A moment hierarchy for spins 3/2 on a 13-site fragment of the triangular lattice

All 13 sites have spin s = 3/2. H = Σ J Sᵢ·Sⱼ over 24 bonds:
J = 1 on 1–3, 1–4, 2–3, 2–6, 3–4, 3–6, 3–7, 4–5, 4–7, 4–8, 5–8, 6–7, 6–9, 6–10, 7–8, 7–10, 7–11, 8–11, 8–12, 9–10, 10–11, 10–13, 11–12, 11–13
It has 6.7×10⁷ states and 12 site symmetries. Enclose its ground-state energy E₀.

Bounds are rounded outwards (lower ones down, upper ones up). Gaps and percentages come from the printed bounds.

Luttinger–Tisza. As a matrix, J + diag(μ) ⪰ 0 for μ = 1.5 on {1,2,5,9,12,13}, 2 on {3,4,6,8,10,11} and 4.5 on {7}. Then H + ½Σ μSᵢ² is a sum of squares, and E₀ ≥ −½Σ μ s(s+1) = −½(6×1.5×3.75 + 6×2×3.75 + 4.5×3.75) ≥ −47.813. With s² instead, unentangled states have ⟨H⟩ ≥ −28.688.

Or split H into solvable pieces and their symmetry images, and add up the minima. S(A) sums the spins on the sites A:
  S₇·S(3,4,6,8,10,11) ≥ −(3/2)×(9 + 1) = −15
  0.5 S(1,3,4)² ≥ 0.5×(1/2)×(3/2) = 0.375; likewise S(2,3,6)², S(4,5,8)², S(6,9,10)², S(8,11,12)² and S(10,11,13)²
Subtract the squares' s(s+1) terms, 9×3.75 = 33.75. So E₀ ≥ −15 + 6×0.375 − 33.75 = −46.5. Luttinger–Tisza's optimum would make S₇·S(3,4,6,8,10,11) ≈ −16.9, below its minimum.

From above, couple spins of sizes a and b to c (a ⊗ b → c), step by step. In a coupled state Sᵢ acts as gᵢS(A) (projection theorem), with g = 1 at first. Joining A to B adds the energy K times the product S(A)·S(B), where K = Σ J gᵢgⱼ over the bonds between them:
  Align S(1,2) to 3: g = 1/2.
  Align S(4,6,11) to 9/2: g = 1/3.
  Align S(5,12) to 3: g = 1/2.
  Align S(9,13) to 3: g = 1/2.
  S(1,2) with S₃, 3 ⊗ 3/2 → 3/2: product (3.75 − 12 − 3.75)/2 = −6, K = 2×1×(1/2) = 1, energy −6; g scales by (12 − 6)/3.75 = 8/5 and −3/5.
  S(1,2,3) with S₇, 3/2 ⊗ 3/2 → 3: product (12 − 3.75 − 3.75)/2 = 2.25, K = 1×(−3/5) = −0.6, energy −1.35; g scales by 1/2 and 1/2.
  S(9,13) with S₁₀, 3 ⊗ 3/2 → 3/2: product (3.75 − 12 − 3.75)/2 = −6, K = 2×1×(1/2) = 1, energy −6; g scales by (12 − 6)/3.75 = 8/5 and −3/5.
  S(1,2,3,7) with S(9,10,13), 3 ⊗ 3/2 → 9/2: product (24.75 − 12 − 3.75)/2 = 4.5, K = 1×(−3/5)×(1/2) = −0.3, energy −1.35; g scales by (12 + 4.5)/24.75 = 2/3 and 1/3.
  S(5,12) with S₈, 3 ⊗ 3/2 → 3/2: product (3.75 − 12 − 3.75)/2 = −6, K = 2×1×(1/2) = 1, energy −6; g scales by (12 − 6)/3.75 = 8/5 and −3/5.
  S(1,2,3,7,9,10,13) with S(5,8,12), 9/2 ⊗ 3/2 → 6: product (42 − 24.75 − 3.75)/2 = 6.75, K = 1×(−3/5)×(1/3) = −0.2, energy −1.35; g scales by (24.75 + 6.75)/42 = 3/4 and 1/4.
  S(1,2,3,5,7,8,9,10,12,13) with S(4,6,11), 6 ⊗ 9/2 → 3/2: product (3.75 − 42 − 24.75)/2 = −31.5, K = 6×1×(1/5)×(1/3) + 6×1×(−3/20)×(1/3) + 3×1×(1/4)×(1/3) = 0.35, energy −11.025.
So E₀ ≤ −3×6 − 3×1.35 − 11.025 = −33.075, with S = 3/2.

Matrix-product states of spin 5/2 keeping 10, 30, 100 and 300 multiplets (8 s) certify E₀ ≤ −35.214, −35.799, −35.901 and −35.905. From below, minimize ⟨H⟩ over moments that obey ⟨O†O⟩ ≥ 0 for O in a growing span of operators, and two commutator conditions that any ground state meets. Quadratics are Sᵢ·Sⱼ, Sᵢ×Sⱼ and the symmetric traceless tensors SᵢᵃSⱼᵇ (also with i = j). Gaps are relative to the best trial energy, −35.905:
  the identity and the 13 spins, which is Luttinger–Tisza with the best μ (11 moments, <0.1 s): E₀ ≥ −47.813, gap 33%
  + quadratics on the 24 bonds (110 moments, 0.1 s): E₀ ≥ −38.003, gap 5.8%
  + quadratics on 57 pairs within distance 2 (280 moments, 0.3 s): E₀ ≥ −37.225, gap 3.7%
  + quadratics on all 78 pairs (308 moments, 0.5 s): E₀ ≥ −37.067, gap 3.2%
  + ⟨[H, Sᵢ·Sⱼ×Sₖ]⟩ = 0 (308 moments, 0.4 s): E₀ ≥ −36.991, gap 3.0%
  + ⟨[O†, [H, O]]⟩ ≥ 0 (308 moments, 2 s): E₀ ≥ −36.813, gap 2.5%
  + Sᵢ(Sⱼ·Sₖ) and Sᵢ·Sⱼ×Sₖ on connected sites (1730 moments, 7 s): E₀ ≥ −36.279, gap 1.0%
So −2.7907 ≤ E₀/13 ≤ −2.7619. Entanglement gains at least −28.688 + 35.905 = 7.217, and the enclosure's width, 0.374, is 5.2% of that.

The quadratics gain 10.746 in reaching −37.067. That bound falls to −38.135 (10% of the gain lost) without Sᵢ·Sⱼ, falls to −43.989 (64% of the gain lost) without Sᵢ×Sⱼ and falls to −37.077 (under 1% of the gain lost) without the tensors.

Uncertified mean ⟨Sᵢ·Sⱼ⟩ in the last relaxation (trial state in brackets), for 63 of the 78 pairs:
  distance 1: −2.39 (−2.45) on 12 pairs like 1–3, 0.65 (0.91) on 6 pairs like 3–4, −1.91 (−1.98) on 6 pairs like 3–7
  distance 2: 1.76 (1.85) on 6 pairs like 1–2, −1.13 (−1.33) on 12 pairs like 1–6, 1.95 (1.97) on 6 pairs like 1–7, 1.39 (1.57) on 6 pairs like 3–8
  distance 3: 1.48 (1.55) on 6 pairs like 1–9
  distance 4: 1.66 (1.62) on 3 pairs like 1–13
The pieces' gap of 30% arises as the trial state's unrounded correlations give S₇·S(3,4,6,8,10,11) ≈ −11.9 against −15 and 0.5 S(1,3,4)² ≈ 1.6 against 0.375.

With ⟨H⟩ at most the trial energy, quadratics and commutators certify that in any ground state ⟨Sᵢ·Sⱼ⟩, averaged over the 6 pairs like 3–4, is in [−0.74, 1.74], which leaves its sign open. Likewise 2.4 ≤ S(S+1) ≤ 25.8, so the total spin is between 3/2 and 9/2.